The spinless Salpeter equation for a particle of mass 0.5 in a power plus a logarithm

In the continuum in three dimensions (ħ = c = 1), H = √(p² + 0.25) + V(r), with V = r² + 0.2 ln r. Bound the lowest level E for ℓ = 0, 1 and 2. Gaps are relative to the kinetic energy, without the rest mass.

Bounds are rounded outwards (lower ones down, upper ones up). Gaps and other percentages come from the printed numbers.

Two local substitutes for the root give lower bounds. One is Herbst's inequality, which in the sector ℓ is |p| ≥ C/r with C = 2Γ(ℓ/2 + 1)²/Γ(ℓ/2 + ½)². It's applied after √(p² + 0.25) ≥ s|p| + 0.5√(1 − s²) for any s in [0, 1]. The other uses that the square root is operator monotone: for any φ(r), 0.25 + p² ≥ M = 0.25 + φ′ + (2ℓ + 2)φ/r − φ², so H ≥ V + √M if M ≥ 0. From above, the root lies below each tangent (0.25 + p² + μ²)/(2μ), which gives a Schrödinger operator, and Ritz's method can take it exactly in momentum space. All bounds are proved in interval arithmetic. Brackets show the gap to the best bound on the other side.

For ℓ = 0, where the kinetic energy is about 1.25 (uncertified):
- With C = 2/π and s = 0.91, V + 0.91C/r ≥ 1.222, with its minimum at r ≈ 0.61, and the mass adds about 0.207, so E ≥ 1.42 (75%).
- φ = 3/(2 + r) gives M = 0.25 + 6/(r(2 + r)) − 12/(2 + r)² and E ≥ 1.75 (49%), tightest at r ≈ 0.70.
- φ = 3.89/(2 + r) − 15r e^(−5r) gives M = 0.25 + 7.78/(r(2 + r)) − 19.0221/(2 + r)² − 45e^(−5r) + 75r e^(−5r) + 116.7r e^(−5r)/(2 + r) − 225r²e^(−10r) and E ≥ 2.05 (25%), tightest at r ≈ 0.86.
- The best φ solves a Klein–Gordon problem: a validated node count shows 0.25 + p² ≥ max(2.18 − V, 0)², so E ≥ 2.18 (14%).
- The nonrelativistic tangent μ = 0.5 adds 0.5 to the level of p² + V, at most 3.002, so E ≤ 3.51 (106%).
- The tangent μ = 1.8 adds about 0.969 to the level of p²/3.6 + V, at most 1.518, so E ≤ 2.49 (25%).
- The radial function e^(−2r) has ⟨V⟩ ≈ 0.6573 and ⟨p²⟩ = 4, so Jensen's inequality would put its kinetic term below 2.062. Its momentum density, ∝ p²/(p² + 4)⁴, gives about 1.7931, so E ≤ 2.46 (22%).
- Polynomials of 4, 6 and 8 terms times e^(−4r) give E ≤ 2.3594, 2.3589 and 2.3589 (1.0 s).
So 2.18 ≤ E ≤ 2.3589, a gap of 14%. The last Ritz step gained under 0.1% of that.

For ℓ = 1, where the kinetic energy is about 1.89 (uncertified):
- With C = π/2 and s = 0.97, V + 0.97C/r ≥ 2.48, with its minimum at r ≈ 0.88, and the mass adds about 0.122, so E ≥ 2.60 (43%).
- φ = 2.3e^(−0.2r) gives M = 0.25 + 9.2e^(−0.2r)/r − 0.46e^(−0.2r) − 5.29e^(−0.4r) and E ≥ 2.95 (24%), tightest at r ≈ 0.94.
- φ = 2.3e^(−0.2r) − 21r e^(−5r) gives M = 0.25 + 9.2e^(−0.2r)/r − 0.46e^(−0.2r) − 5.29e^(−0.4r) − 105e^(−5r) + 105r e^(−5r) + 96.6r e^(−5.2r) − 441r²e^(−10r) and E ≥ 3.09 (17%), tightest at r ≈ 0.98.
- The best φ gives E ≥ 3.307 (5.2%).
- The nonrelativistic tangent μ = 0.5 adds 0.5 to the level of p² + V, at most 5.0693, so E ≤ 5.570 (120%).
- The tangent μ = 2.4 adds about 1.2521 to the level of p²/4.8 + V, at most 2.2717, so E ≤ 3.524 (11%).
- The radial function r e^(−2.6r) has ⟨V⟩ ≈ 1.0810 and ⟨p²⟩ = 6.76, so Jensen's inequality would put its kinetic term below 2.6477. Its momentum density, ∝ p⁴/(p² + 6.76)⁶, gives about 2.4174, so E ≤ 3.499 (10%).
- Polynomials of 4, 6 and 8 terms times r e^(−5r) give E ≤ 3.40655, 3.40625 and 3.40612 (1.1 s).
So 3.307 ≤ E ≤ 3.40612, a gap of 5.2%. The last Ritz step gained 0.13% of that.

For ℓ = 2, where the kinetic energy is about 2.46 (uncertified):
- With C = 8/π and s = 0.98, V + 0.98C/r ≥ 3.488, with its minimum at r ≈ 1.0, and the mass adds about 0.099, so E ≥ 3.58 (30%).
- φ = 3e^(−0.2r) gives M = 0.25 + 18e^(−0.2r)/r − 0.6e^(−0.2r) − 9e^(−0.4r) and E ≥ 3.89 (17%), tightest at r ≈ 1.1.
- φ = 3.25e^(−0.2r) − 3e^(−2r) gives M = 0.25 + 19.5e^(−0.2r)/r − 0.65e^(−0.2r) − 10.5625e^(−0.4r) − 18e^(−2r)/r + 6e^(−2r) + 19.5e^(−2.2r) − 9e^(−4r) and E ≥ 3.98 (13%), tightest at r ≈ 1.1.
- The best φ gives E ≥ 4.251 (2.4%).
- The nonrelativistic tangent μ = 0.5 adds 0.5 to the level of p² + V, at most 7.1096, so E ≤ 7.610 (137%).
- The tangent μ = 3 adds about 1.5417 to the level of p²/6 + V, at most 2.8766, so E ≤ 4.419 (6.8%).
- The radial function r² e^(−3.2r) has ⟨V⟩ ≈ 1.3705 and ⟨p²⟩ = 10.24, so Jensen's inequality would put its kinetic term below 3.2389. Its momentum density, ∝ p⁶/(p² + 10.24)⁸, gives about 3.0279, so E ≤ 4.399 (6.0%).
- Polynomials of 4, 6 and 8 terms times r² e^(−6r) give E ≤ 4.31081, 4.31046 and 4.31036 (1.2 s).
So 4.251 ≤ E ≤ 4.31036, a gap of 2.4%. The last Ritz step gained 0.17% of that.

The step from ℓ = 0 to ℓ = 1 is therefore between 0.94 and 1.23.